Moment hierarchy for the spin-3/2 Heisenberg model on a three-coordinated hexagonal net, J = (1, 0.8, −1)

Spins 3/2 sit on an infinite three-coordinated hexagonal net. Its 3D cell has twelve sites (A1 to A12), and A4(0,0,−1) is A4 shifted by (0,0,−1) cells. Each cell's 18 bonds form three symmetry classes:
class 1, J₁ = 1: A1–A4(0,0,−1), A2–A3, A5–A12, A6–A7, A8–A11, A9–A10 (making dimers)
class 2, J₂ = 0.8: A1–A2, A3–A4, A5–A6, A7–A12(0,0,−1), A8–A10(−1,0,0), A9–A11(1,0,1) (making dimers)
class 3, J₃ = −1: A1–A5, A2–A8, A3–A7(0,1,1), A4–A9, A6–A11(0,−1,0), A10–A12 (making dimers)
H = Σ J Sᵢ·Sⱼ counts each bond once, with ħ = 1. Bound the ground-state energy per site, e.

Bounds and proved ranges are rounded outwards (lower ends down, upper ends up), and a tiny safety margin can shift even round values. Gaps and percentages come from the printed numbers.

Let c₁, c₂, c₃ be the means of ⟨S·S⟩ over each class. Then e = 0.5 c₁ + 0.4 c₂ − 0.5 c₃. Adding angular momenta shows c₁ ≥ −15/4 on a bond, −c₃ ≥ −9/4 on a bond and c₁ + c₂ ≥ −6 on a two-arm star (A1, A2, A4(0,0,−1)). Multiplying by 0.1, 0.5 and 0.4 and summing gives e ≥ −3.9000.

Any state bounds e from above. These repeat a unit along the given cell vectors, perhaps with commuting or disjoint gates on top, so that interval arithmetic can evaluate them on the infinite lattice.
optimized unit | repeated by | e ≤
24 unentangled spins | (1,2,0) (1,0,0) (0,0,1) | −2.7976
twelve spins with 18 commuting gates exp(−iθSᶻSᶻ), one a bond, in local axes | (1,0,0) (0,1,0) (0,0,1) | −3.0220
three 8-site clusters | (1,2,0) (1,0,0) (0,0,1) | −3.0255
three 8-site clusters joined by seven 2-site gates | (1,2,0) (1,0,0) (0,0,1) | −3.0869

The matrix ⟨P†Q⟩ over any list of operators is positive semidefinite in every state. A ground state averaged over symmetries keeps its energy, so entries can be equated under translations and 12 point operations, and many vanish or coincide by spin symmetries and time reversal. Optimizing over the remaining entries, or moments, is a semidefinite program, whose dual certificate is verified in interval arithmetic. The list is centred on A1, with 1 included, and reach is the sum of an operator's sites' distances from the centre, in bonds. For example, with A1, A4(0,0,−1), A2 as sites 0 to 2, the matrix's real part, summed over components, includes
P \ Q | S₀ | S₁ | S₂ | iS₀×S₁ | iS₀×S₂
S₀ | 15/4 | c₁ | c₂ | −c₁ | −c₂
S₁ | c₁ | 15/4 | ⟨S₁·S₂⟩ | c₁ | 0
S₂ | c₂ | ⟨S₁·S₂⟩ | 15/4 | 0 | c₂
iS₀×S₁ | −c₁ | c₁ | 0 | 225/16 − c₁ − ⟨(S₀·S₁)²⟩ | (15/4)⟨S₁·S₂⟩ − Re⟨(S₀·S₁)(S₀·S₂)⟩
iS₀×S₂ | −c₂ | 0 | c₂ | (15/4)⟨S₁·S₂⟩ − Re⟨(S₀·S₁)(S₀·S₂)⟩ | 225/16 − c₂ − ⟨(S₀·S₂)²⟩

rung | operators added (how many) | moments | e ≥ | relative gap to −3.0869 | uncertified c₁, c₂, c₃ | seconds
1 | Sᵢ to reach 1 (4) | 6 | −5.2501 | 70% | −3.75, −3.75, 3.75 | <0.1
2 | Sᵢ to reach 4 (42) | 152 | −4.7476 | 54% | −3.25, −3.75, 3.25 | <0.1
3 | Sᵢ·Sⱼ on bonds to reach 5 (21) | 241 | −4.7476 | 54% | −3.25, −3.75, 3.25 | <0.1
4 | Sᵢ×Sⱼ on bonds to reach 5 (21) | 407 | −3.3135 | 7.3% | −2.69, −2.65, 1.82 | 0.1
5 | rank-2 SᵢSⱼ on bonds to reach 5 (21) | 407 | −3.3135 | 7.3% | −2.69, −2.65, 1.82 | 0.2
6 | products of spins two steps apart to reach 2 (27) | 734 | −3.2744 | 6.1% | −2.65, −2.66, 1.77 | 0.4
7 | three-spin products to reach 3 (36) | 1295 | −3.2599 | 5.6% | −2.65, −2.65, 1.75 | 1
8 | Sᵢ to reach 6 (118); Sᵢ·Sⱼ on bonds to reach 7 (45); Sᵢ×Sⱼ on bonds to reach 7 (45); rank-2 SᵢSⱼ on bonds to reach 7 (45); products of spins two steps apart to reach 4 (72); three-spin products to reach 5 (48) | 4434 | −3.2377 | 4.9% | −2.64, −2.62, 1.74 | 23
Rank 2 is the symmetric traceless part of the tensor product, and pairs two steps apart get all three products. Three-spin products live on connected triples, as Sᵢ(Sⱼ·Sₖ) and Sᵢ·(Sⱼ×Sₖ). The levels of a bond require −c₃ ≥ −2.25, but rungs 1, 2 and 3 have −3.75, −3.25 and −3.25. Rung 4 has −1.82.

Starting from rung 7's −3.2599, each group of operators is either dropped or extended by one shell, and the extensions' gains were used to choose rung 8:
operators | e ≥ if dropped | next reach (how many) | moments | e ≥ if extended
Sᵢ | −3.3884 | 5 (72) | 1798 | −3.2514
Sᵢ·Sⱼ on bonds | −3.2727 | 7 (45) | 1528 | −3.2598
Sᵢ×Sⱼ on bonds | −3.3768 | 7 (45) | 1761 | −3.2507
rank-2 SᵢSⱼ on bonds | −3.2599 | 7 (45) | 1994 | −3.2599
products of spins two steps apart | −3.2853 | 4 (72) | 1946 | −3.2554
three-spin products | −3.2744 | 5 (48) | 1625 | −3.2579
Dropping Sᵢ costs most, 0.1285 or 74% of that rung's gap. Of the extensions that were run, that of Sᵢ×Sⱼ on bonds gains most, 0.0092 or 5.3% of that rung's gap.

Rung 8 raises the −3.9000 worked out above to −3.2377, with a separate certificate that isn't printed. So −3.2377 ≤ e ≤ −3.0869, which is 0.2893 to 0.4401 below the unentangled state's −2.7976. Minimizing and maximizing a mean under rung 7 and e ≤ −3.0869 bounds it too.
symmetry-averaged mean | rung 8, uncertified | best trial state | proved range
c₁ | −2.637 | −2.593 | −3.296 to −1.741
c₂ | −2.618 | −2.545 | −3.201 to −1.468
c₃ | 1.743 | 1.546 | 1.029 to 2.173
S·S on A1–A12 (2 steps) | −1.219 | not run | −2.245 to −0.453
S·S on A1–A3 (2 steps) | 1.848 | not run | 0.612 to 2.246
S·S on A1–A10 (3 steps) | −0.007 | not run | −1.876 to 1.451
S·S on A1–A4 (3 steps) | −1.662 | not run | not run
S·S on A1–A9 (4 steps) | −0.804 | not run | not run

At other values of the spin S, rung 7 and a state with commuting gates, its repeating unit and angles chosen afresh for each row, give these bounds, beside the rung's uncertified means, all divided by S²:
S | e/S² ≥ | e/S² ≤ | relative gap | c₁ | c₂ | c₃ | S·S on A1–A12
1/2 | −1.9029 | −1.6523 | 15% | −2.01 | −1.46 | 0.63 | −0.58
1 | −1.5561 | −1.4081 | 11% | −1.37 | −1.27 | 0.73 | −0.56
2 | −1.3988 | −1.3127 | 6.6% | −1.09 | −1.13 | 0.80 | −0.54
5/2 | −1.3700 | −1.2950 | 5.8% | −1.04 | −1.10 | 0.82 | −0.53
3 | −1.3514 | −1.2835 | 5.3% | −1.01 | −1.09 | 0.82 | −0.52